Stability against breakup of p p K⁻ μ⁻

Four point charges move in continuous three-dimensional space, with H = Σ pᵢ²/2mᵢ + Σᵢ<ⱼ qᵢqⱼ/rᵢⱼ and ħ = 1. Particles 1 to 4 are p, p, K⁻, μ⁻, with charges +1, +1, −1, −1 and masses 8.88, 8.88, 4.672, 1 in muon masses, so that energies are in muonic hartree. Only Coulomb forces act, and nothing decays. E is the bottom of the spectrum, at zero total momentum, with identical particles symmetric in space. Labels such as 13 name groups of particles. Is there a bound state, and by how much?

All bounds are rounded outwards (lower ones down, upper ones up), with T and the required −V rounded up. Percentages come from the printed numbers and, except the first trial function's, are rounded down.

By the HVZ theorem the continuum starts at the lowest breakup into two fragments. A trial energy proves binding only against lower bounds on those. A fragment with no attraction counts as 0, and a pair with attraction −g/r and ν = 1/mᵢ + 1/mⱼ has −g²/(2ν). Triples are bounded below by a verified local energy (Barta) or by their pairs. Upper bounds come from Gaussians or from their own breakups. Rounded outwards:
13 (p K⁻), 23: g = 1, ν = 1/8.88 + 1/4.672, energy [−1.53068, −1.53067]
14 (p μ⁻), 24: g = 1, ν = 1/8.88 + 1, energy [−0.44940, −0.44939]
123 (p p K⁻): [−1.62970, −1.61801], at least 5.7% below its pair 13
124 (p p μ⁻): [−0.49590, −0.49438], at least 10% below its pair 14
134 (p K⁻ μ⁻), 234: [−1.53344, −1.53067], not shown to be below its pair 13

The breakups, up to symmetry, are:
fragments | their charges | energy
13 + 24 | 0, 0 | [−1.98008, −1.98006]
123 + 4 | +1, −1 | [−1.62970, −1.61801]
134 + 2 | −1, +1 | [−1.53344, −1.53067]
124 + 3 | +1, −1 | [−0.49590, −0.49438]
12 + 34 | +2, −2 | 0
The lowest is 13 + 24.

A first trial function is exp(−Σ aᵢⱼrᵢⱼ²), with a₁₃ = a₂₃ = 1.1, a₁₄ = a₂₄ = 0.10 and the rest zero. Its kinetic energy is (3/2)Σaν ≈ (3/2)(2 × 1.1 × 0.3267 + 2 × 0.10 × 1.113) ≈ 1.412. Each ⟨1/r⟩ is √(8/(πΩ)), where Ω is the pair's resistance in a network of conductances aᵢⱼ: Ω₁₂ = 1.667, Ω₁₃ = Ω₂₃ = 0.8712, Ω₁₄ = Ω₂₄ = 5.417, Ω₃₄ = 5.455. The potential energy is 1.236 − 2 × 1.710 − 2 × 0.6856 + 0.6832 ≈ −2.872. The total, about −1.460, is 26% short of −1.98008.

Sums of such Gaussians, symmetrized and with every aᵢⱼ locally optimized as a random search adds terms, under a growing cap on their widths, give in ball arithmetic the upper bounds U. Margins are relative, and rounded down.
Gaussians | U | margin below −1.98008 | seconds
1 | −1.725 | −12.9% | 0.02
3 | −1.957 | −1.17% | 0.08
8 | −2.044 | 3.22% | 0.3
20 | −2.06846 | 4.46% | 1
60 | −2.07375 | 4.73% | 2.7
200 | −2.07414 | 4.75% | 13

U first passes −1.98008 with eight Gaussians. The system is bound, by at least 0.0940. A separate splitting of H into triples gives E ≥ −2.3350, so the binding energy is at most 0.355.

In the last trial state (⟨1/r⟩ is rounded so as to raise the energy, and ⟨r⟩ is uncertified):
pairs | qᵢqⱼ | ⟨1/r⟩ | ⟨r⟩ | ⟨r⟩ of the pair alone
12 | +1 | 1.0584 | 1.21 | –
13, 23 | −1 | 2.1456 | 0.819 | 0.490
14, 24 | −1 | 0.80551 | 1.80 | 1.67
34 | +1 | 0.69569 | 1.94 | –
Its potential energy is thus V ≤ −4.1481, and its kinetic energy is found to be T ≤ 2.8272/m₁ + 2.8272/m₂ + 4.7905/m₃ + 0.41205/m₄. For other masses the same state, best dilated, gives E ≤ −V²/(4T). That proves binding if it's below each breakup whose fragments don't have opposite charges, since a 1/r tail binds any that do. For example:
change | T | E ≤ | those breakups ≥ | verdict
m₁ × 0.8 | 2.1538 | −1.9972 | −1.9690 (14 + 23) | bound
m₁ × 1.25 | 2.0105 | −2.1396 | −2.0935 (13 + 24) | bound
m₃ × 0.8 | 2.3306 | −1.8457 | −1.7647 (13 + 24) | bound
m₃ × 1.25 | 1.8691 | −2.3014 | −2.2110 (13 + 24) | bound
m₄ × 0.8 | 2.1772 | −1.9757 | −1.8977 (13 + 24) | bound
m₄ × 1.25 | 1.9918 | −2.1596 | −2.0786 (13 + 24) | bound
m₁ and m₂ × 0.8 | 2.2334 | −1.9260 | −1.8476 (13 + 24) | bound
m₁ and m₂ × 1.25 | 1.9469 | −2.2095 | −2.1028 (13 + 24) | bound
At the original masses it's enough that −V ≥ 4.0532 > √(4 × 2.0742 × 1.98008). The repulsions add up to at most 1.755 and can only raise thresholds, so they could all be 5.4% stronger.

Suppose that only one level of the trial state's symmetry lay below ρ = −1.98008, which isn't proved. With the state's variance of 0.0914 and ρ − U ≥ 0.0940, Temple's inequality would give E ≥ −2.074149 − 0.0914/0.0940 ≥ −3.047, no better than −2.3350. A further calculation, which weights the residual by the inverse kinetic energy (Lehmann and Goerisch), would give −2.074795. Without the hypothesis, this shows only that some level lies between that value and ρ.